A ring of 25 squares around 1/10 of a flux quantum

· A B C D ·
· E F G H I
J K L M N O
P Q ○ R S T
U V W X Y ·

A flux f = 1/10 threads the hole ○, and the lettered unit squares are field-free, with Neumann walls. Bound the lowest eigenvalue λ₁ of the continuum magnetic Laplacian.

Bounds, including those on the difference between two levels, are rounded outwards (lower ones down, upper ones up). Gaps and that difference come from the printed bounds.

For an upper bound, let ψ have constant modulus, and let its phase change only across the strips from the hole to the outside: W of length 1; PQ of length 2; BFL and RST of length 3. They add like resistors, to Σ1/length = 13/6, so λ₁ ≤ (π/5)²/(25×13/6) ≤ 0.00729.

From below, split ψ into its means on the squares and a remainder, which costs at least π². That gives 1/λ₁ ≤ 1/a + 1/π², where a is the lowest level of the squares' graph Laplacian, with the phase π/5 on VW. Less 0.00276, that matrix has these Gaussian pivots:

square | neighbours | diagonal | pivot
A | B E | 1.99724 | 1.997
B | A C F | 2.99724 | 2.497
C | B D G | 2.99724 | 2.597
D | C H | 1.99724 | 1.612
E | A F K | 2.99724 | 2.377
F | B E G L | 3.99724 | 2.874
G | C F H M | 3.99724 | 2.981
H | D G I N | 3.99724 | 2.810
I | H O | 1.99724 | 1.641
J | K P | 1.99724 | 1.997
K | E J L Q | 3.99724 | 2.947
L | F K M | 2.99724 | 2.046
M | G L N R | 3.99724 | 2.827
N | H M O S | 3.99724 | 2.986
O | I N T | 2.99724 | 1.829
P | J Q U | 2.99724 | 2.378
Q | K P V | 2.99724 | 1.879
R | M S X | 2.99724 | 2.524
S | N R T Y | 3.99724 | 2.966
T | O S | 1.99724 | 0.862
U | P V | 1.99724 | 1.420
V | Q U W | 2.99724 | 1.271
W | V X | 1.99724 | 1.211
X | R W Y | 2.99724 | 1.421
Y | S X | 1.99724 | 0.00022

All 25 are positive, so a > 0.00276 and λ₁ ≥ 0.00275. On Crouzeix–Raviart triangles of diameter h:

h | edges | Liu's bound | linear Ritz | gap/Ritz | time
1 | 163 | 0.00298 | 0.00377 | 21% | 20 ms
1/2 | 626 | 0.00318 | 0.00351 | 9.4% | 50 ms
1/4 | 2452 | 0.00327 | 0.00341 | 4.1% | 90 ms
1/8 | 9704 | 0.003313 | 0.003363 | 1.5% | 0.7 s

Given Liu's bound on a higher level, Lehmann–Goerisch with quartic elements encloses two.

f | graph bound | given | λ₁ | λ₂ | strips' bound
1/12 | 0.00191 | λ₃ ≥ 0.408 | 0.002324 to 0.002325 | 0.2591 to 0.2593 | π²/1950 ≤ 0.00507
1/10 | 0.00275 | λ₃ ≥ 0.412 | 0.003337 to 0.003338 | 0.2552 to 0.2554 | 6π²/8125 ≤ 0.00729
1/6 | 0.00755 | λ₃ ≥ 0.432 | 0.009111 to 0.009113 | 0.2360 to 0.2362 | 2π²/975 ≤ 0.0203
1/4 | 0.0163 | λ₃ ≥ 0.462 | 0.01972 to 0.01973 | 0.2085 to 0.2087 | 3π²/650 ≤ 0.0456
1/3 | 0.0272 | λ₃ ≥ 0.492 | 0.03272 to 0.03273 | 0.1820 to 0.1821 | 8π²/975 ≤ 0.0810
5/12 | 0.0374 | λ₃ ≥ 0.516 | 0.04496 to 0.04497 | 0.1613 to 0.1614 | π²/78 ≤ 0.127
1/2 | 0.0420 | λ₃ ≥ 0.526 | 0.05046 to 0.05048 | 0.1528 to 0.1529 | 6π²/325 ≤ 0.183

At f = 1/2 they avoid crossing by 0.102 to 0.103, and the lower quartic state has these probabilities, in percent and uncertified:

  · 5.5 5.8 6.1 6.4   ·
  · 4.6 5.1 5.6 6.0 6.2
2.6 3.2 4.2 4.8 5.3 5.7
1.7 1.5   ○ 3.4 4.3 5.1
1.0 0.4 0.3 1.9 3.3   ·